A particle in an undecomino

· · A · ·
· B C D ·
· E F G H
I J K · ·

A to K are unit squares. Bound the lowest eigenvalue λ of the continuum −∇² in the lettered region, with ψ = 0 on its walls. Is the five-point finite-difference eigenvalue a bound here?

Bounds are rounded outwards (lower ones down, upper ones up). Gaps and percentages come from the printed bounds.

Enlarging the region lowers λ, so the enclosing 5×4 box gives λ ≥ π²(1/25 + 1/16) ≥ 1.011. Rounding it into a disc of the same area 11 also lowers it (Faber–Krahn), so λ ≥ 2.4048²π/11 ≥ 1.651. Along a wall-to-wall chord of length ℓ, the kinetic energy is at least π²/ℓ² per unit probability. Summed over the axis-parallel chords through a point, 1/ℓ² is 1/16 + 1/16 = 1/8 in F; 1/16 + 1/9 = 25/144 in C, E and K; 1/9 + 1/9 = 2/9 in B and J; 1/16 + 1/4 = 5/16 in G; 1/9 + 1/4 = 13/36 in D; 1/16 + 1 = 17/16 in A and H; and no less in I. So λ ≥ π²/8 ≥ 1.233.

The inscribed 3×2 rectangle BCDEFG gives λ ≤ 13π²/36 ≤ 3.565. A better trial state mixes the normalized ground states of four rectangles, each extended by zero: u₁ on BCDEFG (3×2, level 3.565), u₂ on BCEFJK (2×3, level 3.565), u₃ on ACFK (1×4, level 10.49) and u₄ on EFGH (4×1, level 10.49). Where they overlap, (∫uᵢuⱼ, ∫∇uᵢ·∇uⱼ) is (0.656, 1.44) for u₁u₂; (0.607, 1.05) for u₁u₃; (0.534, 1.65) for u₁u₄ and u₂u₃; (0.429, 0.737) for u₂u₄; (0.335, 0.415) for u₃u₄. These are rounded to the safe side, and ψ = 10u₁ + 10u₂ + u₃ + u₄ has ∫ψ² ≥ 375.95 and ∫|∇ψ|² ≤ 1124.55, so λ ≤ 2.992.

Hersch's method gives each shared edge its own number p, and adds p∫ψ² over that edge to the energy on one side and −p∫ψ² on the other, which changes nothing in total. Each square then separates into intervals with these Robin coefficients at their ends (∞ at walls), and λ is at least the lowest square's level. The table gives each interval's two coefficients and its ground state, with rounded constants and coordinates measured within the square, and adds up the exact levels, each rounded down.

square | x ends: ground state | y ends: ground state | level ≥
A | (∞, ∞): sin(πx) | (−2.76, ∞): sinh(2.74(1−y)) | 9.869 − 7.491 = 2.378
B | (∞, −0.8): sin(0.759x) | (−0.32, ∞): sin(1.34(1−y)) | 0.576 + 1.783 = 2.359
C | (0.8, 0.8): cos(1.19x − 0.59) | (−0.26, 2.76): sin(0.971(1−y) + 0.34) | 1.407 + 0.942 = 2.349
D | (−0.8, ∞): sin(0.759(1−x)) | (−0.32, ∞): sin(1.34(1−y)) | 0.576 + 1.783 = 2.359
E | (∞, −0.37): sin(1.29x) | (0.43, 0.32): cos(0.838y − 0.47) | 1.668 + 0.703 = 2.371
F | (0.37, 1.03): cos(1.09x − 0.33) | (1.22, 0.26): cos(1.08y − 0.85) | 1.181 + 1.169 = 2.350
G | (−1.03, 2.76): sinh(0.847(1−x) + 0.32) | (∞, 0.32): sin(1.75y) | −0.718 + 3.067 = 2.349
H | (−2.76, ∞): sinh(2.74(1−x)) | (∞, ∞): sin(πy) | −7.491 + 9.869 = 2.378
I | (∞, −2.76): sinh(2.74x) | (∞, ∞): sin(πy) | −7.491 + 9.869 = 2.378
J | (2.76, −0.32): sin(0.914x + 0.32) | (∞, −0.43): sin(1.24y) | 0.835 + 1.527 = 2.362
K | (0.32, ∞): sin(1.75(1−x)) | (∞, −1.22): sinh(0.831y) | 3.067 − 0.690 = 2.377

Hence λ ≥ 2.349, set by C and G. Subdividing tightens this. Each row below uses the optimal p on its grid for the lower bound, and Rayleigh–Ritz with piecewise biquadratic functions for the upper one. Graded parts grow as 1:3:5:… from both ends.

parts per side | numbers p | functions | lower | upper | gap/upper | time
1 | 13 | 27 | 2.357 | 2.582 | 8.7% | 6 ms
2 equal | 70 | 141 | 2.425 | 2.554 | 5.1% | 20 ms
4 equal | 316 | 633 | 2.481 | 2.543 | 2.4% | 40 ms
8 equal | 1336 | 2673 | 2.510 | 2.539 | 1.1% | 0.1 s
8 graded | 1336 | 2673 | 2.522 | 2.536 | 0.55% | 0.1 s
16 graded | 5488 | 10977 | 2.5315 | 2.5355 | 0.16% | 0.6 s

The certificate's 2.349 closes 79% of the gap between Faber–Krahn's 1.651 and the upper bound 2.5355.

On a box, the five-point Laplacian always underestimates λ. On this region it gives, in floating point:

spacing | inner points | eigenvalue | verdict
1/2 | 27 | 2.6351 | too high
1/3 | 73 | 2.6099 | too high
1/4 | 141 | 2.5918 | too high
1/6 | 343 | 2.5716 | too high
1/8 | 633 | 2.5613 | too high
1/12 | 1477 | 2.5512 | too high
1/16 | 2673 | 2.5464 | too high
1/24 | 6121 | 2.5420 | too high

So it is not a lower bound here.